Ground-state conditions on ⟨Z⟩ for the spin-1/2 anisotropic XY model in a field on the centred pyrochlore lattice, J = (1, 1), η = −0.5, h = 4

Spins 1/2 with Pauli matrices X, Y, Z sit on the infinite centred pyrochlore lattice (an extra site inside every tetrahedron). Its 3D cell has six sites (A1 to A4, B1, B2), and A2(0,1,0) is A2 shifted by (0,1,0) cells. Each cell's 20 bonds form two symmetry classes:
class 1, J₁ = 1: A1–A2, A1–A2(0,1,0), A1–A3, A1–A3(1,0,0), A1–A4, A1–A4(0,0,−1), A2–A3, A2–A3(1,−1,0), A2–A4, A2–A4(0,−1,−1), A3–A4, A3–A4(−1,0,−1) (making a connected net)
class 2, J₂ = 1: A1–B1, A1–B2, A2–B1(0,−1,0), A2–B2, A3–B1(−1,0,0), A3–B2, A4–B1(0,0,1), A4–B2 (spokes, making a connected net)
H = Σ J (XᵢXⱼ + η YᵢYⱼ) − h Σ Zᵢ counts each bond once, with η = −0.5 and h = 4. Bound m(A), the mean of ⟨Z⟩ over the A sites, from both sides, for every periodic state that has the least energy per site, e.

Bounds and ranges are rounded outwards (lower ends down, upper ends up), and a tiny safety margin can shift even round values. Widths and percentages come from the printed numbers.

Let x₁, x₂ be the means of ⟨XX⟩ over each class, y₁, y₂ those of ⟨YY⟩ over each class and m(A), m(B) those of ⟨Z⟩ over each letter's sites. Then e = 2x₁ + (4/3)x₂ − y₁ − (2/3)y₂ − (8/3)m(A) − (4/3)m(B). A ground state is stationary, ⟨[H, O]⟩ = 0 for any local O. It is also stable, ⟨P†[H, P]⟩ ≥ 0, as no local operator P can lower its energy (Bratteli–Kishimoto–Robinson). Both conditions are linear in the state, so they survive averaging over symmetries.

Call A1 site 0 and its neighbours A2, A3, A4, A2(0,1,0), A3(1,0,0), A4(0,0,−1), B1, B2 sites 1 to 8. Then
  [H, X₀]/2i = −4Y₀ + 0.5 Z₀Y₁ + 0.5 Z₀Y₂ + 0.5 Z₀Y₃ + 0.5 Z₀Y₄ + 0.5 Z₀Y₅ + 0.5 Z₀Y₆ + 0.5 Z₀Y₇ + 0.5 Z₀Y₈
  [H, Y₀]/2i = 4X₀ + Z₀X₁ + Z₀X₂ + Z₀X₃ + Z₀X₄ + Z₀X₅ + Z₀X₆ + Z₀X₇ + Z₀X₈
For P = aX₀ + ibY₀, stability reads a²(4m(A) + 3y₁ + y₂) + 2ab(−4) + b²(4m(A) − 6x₁ − 2x₂) ≥ 0 for all real a and b. In particular a = ±b gives 8m(A) + 3y₁ + y₂ − 6x₁ − 2x₂ − 8 ≥ 0 and 8m(A) + 3y₁ + y₂ − 6x₁ − 2x₂ + 8 ≥ 0.

Any state bounds e from above. These repeat a unit along the given cell vectors, perhaps with commuting or disjoint gates on top, so that interval arithmetic can evaluate them on the infinite lattice.
optimized unit | repeated by | e ≤
six unentangled spins | (1,0,0) (0,1,0) (0,0,1) | −4 + 10⁻⁶
six spins with 20 commuting gates exp(−iθSᶻSᶻ), one a bond, in local axes | (1,0,0) (0,1,0) (0,0,1) | −4.3738
one 16-site and one 8-site cluster | (1,1,1) (1,−1,1) (1,−1,−1) | −4.2424
one 16-site and one 8-site cluster joined by four 4-site gates | (1,1,1) (1,−1,1) (1,−1,−1) | −4.3542

The matrix ⟨P†Q⟩ over any list of operators is positive semidefinite in every state. A ground state averaged over symmetries keeps its energy, so entries can be equated under translations and 48 point operations, and many vanish or coincide by spin symmetries and time reversal. Optimizing over the remaining entries, or moments, is a semidefinite program, whose dual certificate is verified in interval arithmetic. Lists are centred on A1 and B1, with 1 included, and reach is the sum of an operator's sites' distances from the centre, in bonds. This positivity uses X, Y, Z to reach 2 (99+63); H's own bond strings to reach 3 (88+52); other Pauli strings on bonds to reach 2 (140+70). Stability uses X, Y, Z to reach 1 (27+15); bond strings to reach 1 (72+36). The equations come from those short products O of two listed operators whose commutator needs no new moment. Each row minimizes and maximizes m(A), and also e where no trial energy is assumed.
row | constraints | moments | equations | m(A) | width, of the possible 2 | e | seconds for m(A)
1 | positivity, and e at most the unentangled state's | 766 | 0 | 0.583 to 1.000 | 21% | ≥ −4.3822 | 2
2 | positivity, and e at most the best trial state's | 766 | 0 | 0.878 to 0.935 | 2.9% | ≥ −4.3822 | 3
3 | positivity and stationarity, with no trial state | 766 | 17 | −0.908 to 0.933 | 92% | −4.3822 to 4.7387 | 2
4 | row 3, and stability for P on one site | 766 | 17 | 0.750 to 0.916 | 8.3% | −4.3822 to −3.9999 | 3
5 | row 3, and stability for sums of one-site operators | 766 | 17 | 0.859 to 0.914 | 2.8% | −4.3822 to −4.2596 | 3
6 | row 5, with bond strings in those sums | 824 | 29 | 0.906 to 0.913 | 0.35% | −4.3822 to −4.3768 | 5
7 | row 6 without stationarity | 824 | 0 | 0.899 to 0.914 | 0.75% | −4.3822 to −4.3762 | 5
8 | row 6, and e at most the best trial state's | 824 | 29 | 0.906 to 0.913 | 0.35% | ≥ −4.3822 | 4
9 | row 8 with longer lists | 2873 | 146 | 0.908 to 0.912 | 0.20% | ≥ −4.3816 | 56

Row 9 takes products of spins two steps apart to reach 2 (360+144) for positivity and X, Y, Z to reach 2 (99+63) for stability. The trial energy alone (row 2) leaves a window of 0.057, stability and stationarity alone (row 6) leave 0.007, and together (row 8) they leave 0.007. With no wavefunction at all, the conditions prove e ≤ −4.3768, which beats every trial state here.

The rows' certificates aren't printed. Row 9 gives the best lower bound on e, and row 6 the best upper one. So −4.3816 ≤ e ≤ −4.3768, which is 0.3768 to 0.3816 below the unentangled state's −4.
The result is 0.908 ≤ m(A) ≤ 0.912, from row 9. The unentangled state has 1.000, which is ruled out, and the best trial state has 0.917, which is ruled out. Row 8 also bounds other symmetry-averaged means:
mean | proved range
x₁ | −0.116 to −0.110
x₂ | −0.121 to −0.117
y₁ | 0.170 to 0.183
XX on A1–B1(−1,0,0) (2 steps apart) | 0.005 to 0.013
XX on A1–A2(1,0,0) (2 steps apart) | −0.004 to 0.020
XX on A1–A1(1,−1,0) (3 steps apart) | −0.030 to 0.033

At other fields, row 6 needs no trial state to give:
h | m(A) | e | width of e's range, relative to its lower end
1 | 0.076 to 0.691 | −2.0898 to −1.4230 | 32%
2 | 0.589 to 0.801 | −2.6575 to −2.5375 | 4.5%
3 | 0.837 to 0.872 | −3.4782 to −3.4571 | 0.61%
5 | 0.935 to 0.938 | −5.3186 to −5.3165 | 0.039%
6 | 0.953 to 0.954 | −6.2730 to −6.2720 | 0.016%
8 | 0.971 to 0.972 | −8.2121 to −8.2116 | 0.0061%